Second-order bounds on the C–P π bond order in phosphaethyne

Phosphaethyne, HCP, is linear, in the order H–C–P along z. It has C–H = 1.08 Å and C–P = 1.54 Å. Ĥ is the Coulomb Hamiltonian of 10 electrons (12 more are frozen) in 9 orbitals: 5σ² 6σ² 7σ² 2π⁴ of Hartree–Fock (RHF) in cc-pVDZ, and the 4 virtual combinations closest to the STO-3G space. Its rounded integrals define a finite-basis problem, not the continuum one. Energies are in Eh, with totals counted from E(RHF) = −379.127 Eh. The Fock levels are 5σ −0.966 (52% on C), 6σ −0.725 (48% on C), 7σ −0.489 (79% on P), 2π −0.380 (51% on C), 3π 0.210 (51% on P), 8σ 0.475 (40% on C) and 9σ 0.814 (43% on C). Percentages are uncertified weights of orbitals on atoms and, below, of vectors in excitations i → a of the RHF determinant (only the largest are listed).

ψ is the lowest of 1436 ¹A₁ states (in C₂v), and A is the C–P π bond order, ½(u†v + v†u) summed over spin, for their atomic p_x orbitals u and v. Operators are projected on these states. Atomic orbitals are the valence STO-3G functions, projected on the active orbitals and Löwdin-orthogonalized. Enclose ⟨A⟩ in ψ with a width quadratic in the error of the trial states φ: Ritz vectors in the Hartree–Fock determinant's Krylov spaces. A sharp floor under the second level may be used. Bounds are rounded outwards. Widths are taken from the printed bounds; other table entries, intermediate steps and diagnostics use unrounded values.

As exceptions, shares of the width and ratios quoted in the text come from the printed numbers. The bound s on the sine of φ's angle to ψ is rounded up.

The one-electron matrix of A has the rounded eigenvalues −0.5, 0 (×7), 0.5. Filling the unrounded ones from either end with 5 pairs gives A₋ = −1 ≤ A ≤ A₊ = 1. The second ¹A₁ level (96% 2π → 3π), rounded down, is β = 0.174. A verified Cholesky factorization of Ĥ − β plus a rank-one term proves that only ψ lies below it (this step needs the whole matrix, and is not timed below). Let E and a be the means in φ, r = (Ĥ − E)φ, σ = ‖r‖ and f = (A − a)φ. By Temple and Eckart, the sine of φ's angle to ψ is at most s = σ/√(σ² + (β − E)²).

For x ⊥ φ, subtracting [Ĥ, |x⟩⟨φ| − |φ⟩⟨x|] from A leaves ⟨A⟩ unchanged since ψ is an eigenstate (the hypervirial theorem). In φ, the mean becomes a′ = a − 2⟨r, x⟩ and the spread ρ = ‖f − Kx‖, where K is Ĥ − E projected off φ. Splitting ψ along and across φ then puts ⟨A⟩ between a′ ∓ 2sρ + s²(A∓ − a′ ∓ 2σ‖x‖), and solving Kx ≈ f removes the term linear in s.

Krylov 8 has E = −0.1217 and σ = 0.01260, so s = 0.01260/√(0.01260² + 0.2957²) ≈ 0.0426. It has a = 0.92893, ‖f‖ = 0.3210 and ⟨r, f⟩ = −7.99×10⁻⁵. On f, K has mean 0.95059 and root mean square 1.0312, so the best multiple is x = (0.95059/1.0312²) f = 0.894 f, with ρ = 0.3210×√(1 − (0.95059/1.0312)²) ≈ 0.124. With x minimizing ρ among m vectors f, Kf, …:
m | ms | ρ | ‖x‖ | a′ | 2sρ | lower | upper
0 | – | 0.321 | 0 | 0.92893 | 0.0273 | 0.898 | 0.957
1 | 9 | 0.124 | 0.287 | 0.92908 | 0.0106 | 0.914 | 0.940
2 | 21 | 0.0674 | 0.363 | 0.92898 | 0.00573 | 0.919 | 0.935
4 | 38 | 0.0274 | 0.404 | 0.92896 | 0.00233 | 0.9231 | 0.9315
8 | 60 | 0.00446 | 0.421 | 0.92861 | 0.000379 | 0.9247 | 0.9292
16 | 98 | 0.000194 | 0.422 | 0.92859 | 1.65×10⁻⁵ | 0.9250 | 0.9288

At m = 16 the bounds are 0.92859 − 1.65×10⁻⁵ − 0.00181×(1.929 + 0.011) and 0.92859 + 1.65×10⁻⁵ + 0.00181×(0.071 + 0.011). The two terms in ρ are then 0.87% of the width, against 93% at m = 0. The last x is 84% 2π² → 3π² and 4.2% 2π⁴ → 3π⁴, and its largest contributions to a′ − a are −0.00054 (2π² → 3π²) and 0.00023 (2π⁴ → 3π⁴).

Diagonalization gives 0.928512, from which these errors are counted. Each row uses the first m within 15% of its best width (before clipping to A's range), and the last column divides its width by 0.0713, the distance from RHF's 0.9998 to the uncertified true 0.9285 (A₋ or A₊ marks a bound no better than that):
φ | dimension | σ | s | error of a | of the last a′ | width at m = 0 | m used | lower | upper | relative width
RHF | 1 | 0.432 | 0.928 | 0.071 | 0.071 | 1.8 | 0 | −0.8 | A₊ | 25
Krylov 2 | 2 | 0.192 | 0.575 | 0.044 | 0.019 | 0.90 | 2 | 0.23 | A₊ | 11
Krylov 4 | 4 | 0.0621 | 0.208 | 0.012 | 0.0028 | 0.27 | 8 | 0.845 | 0.939 | 1.3
Krylov 6 | 6 | 0.0240 | 0.0809 | 0.0024 | 0.00051 | 0.13 | 8 | 0.915 | 0.931 | 0.22
Krylov 8 | 8 | 0.0126 | 0.0426 | 0.00042 | 7.9×10⁻⁵ | 0.059 | 16 | 0.9250 | 0.9288 | 0.053
Krylov 12 | 12 | 0.00102 | 0.00346 | −8.6×10⁻⁶ | 2.7×10⁻⁷ | 0.0046 | 16 | 0.928488 | 0.928515 | 0.00038

For RHF the commutator gains less than 15%. From Krylov 2 to Krylov 12, s falls 170-fold, the plain width 200-fold and the corrected one 29000-fold. The RHF value, 0.9998292, is first excluded by Krylov 4, and Krylov 12 proves that correlation in this space lowers ⟨A⟩ by 0.071314 to 0.071342. Of the uncertified shift, −0.0713, changes of occupation (chiefly 6σ −0.020, 7σ −0.019, 2π −0.138, 3π +0.147 and 8σ +0.027) supply −0.0712. The other −0.0001 is off-diagonal, A_pq times the density matrix, with its largest term from 2π–3π (2×0.00924×(−0.00714) ≈ −0.00013).

Changing C–P from 1.54 Å, with new orbitals, Krylov 12 gives:
C–P | RHF | range | s | m | ρ | a′ | lower | upper
1.30 Å | 0.996 | [−1, 1] | 0.00091 | 16 | 3.3×10⁻⁵ | 0.9504020 | 0.9504003 | 0.9504022
1.80 Å | 0.998 | [−1, 1] | 0.013 | 16 | 0.00030 | 0.88764 | 0.88731 | 0.88767
2.10 Å | 0.979 | [−1, 1] | 0.048 | 16 | 0.0012 | 0.8179 | 0.8136 | 0.8185
2.50 Å | 0.898 | [−1, 1] | 0.29 | 16 | 0.0071 | 0.71 | 0.55 | 0.75

So ⟨A⟩ falls at each step from 1.30 Å to 2.50 Å.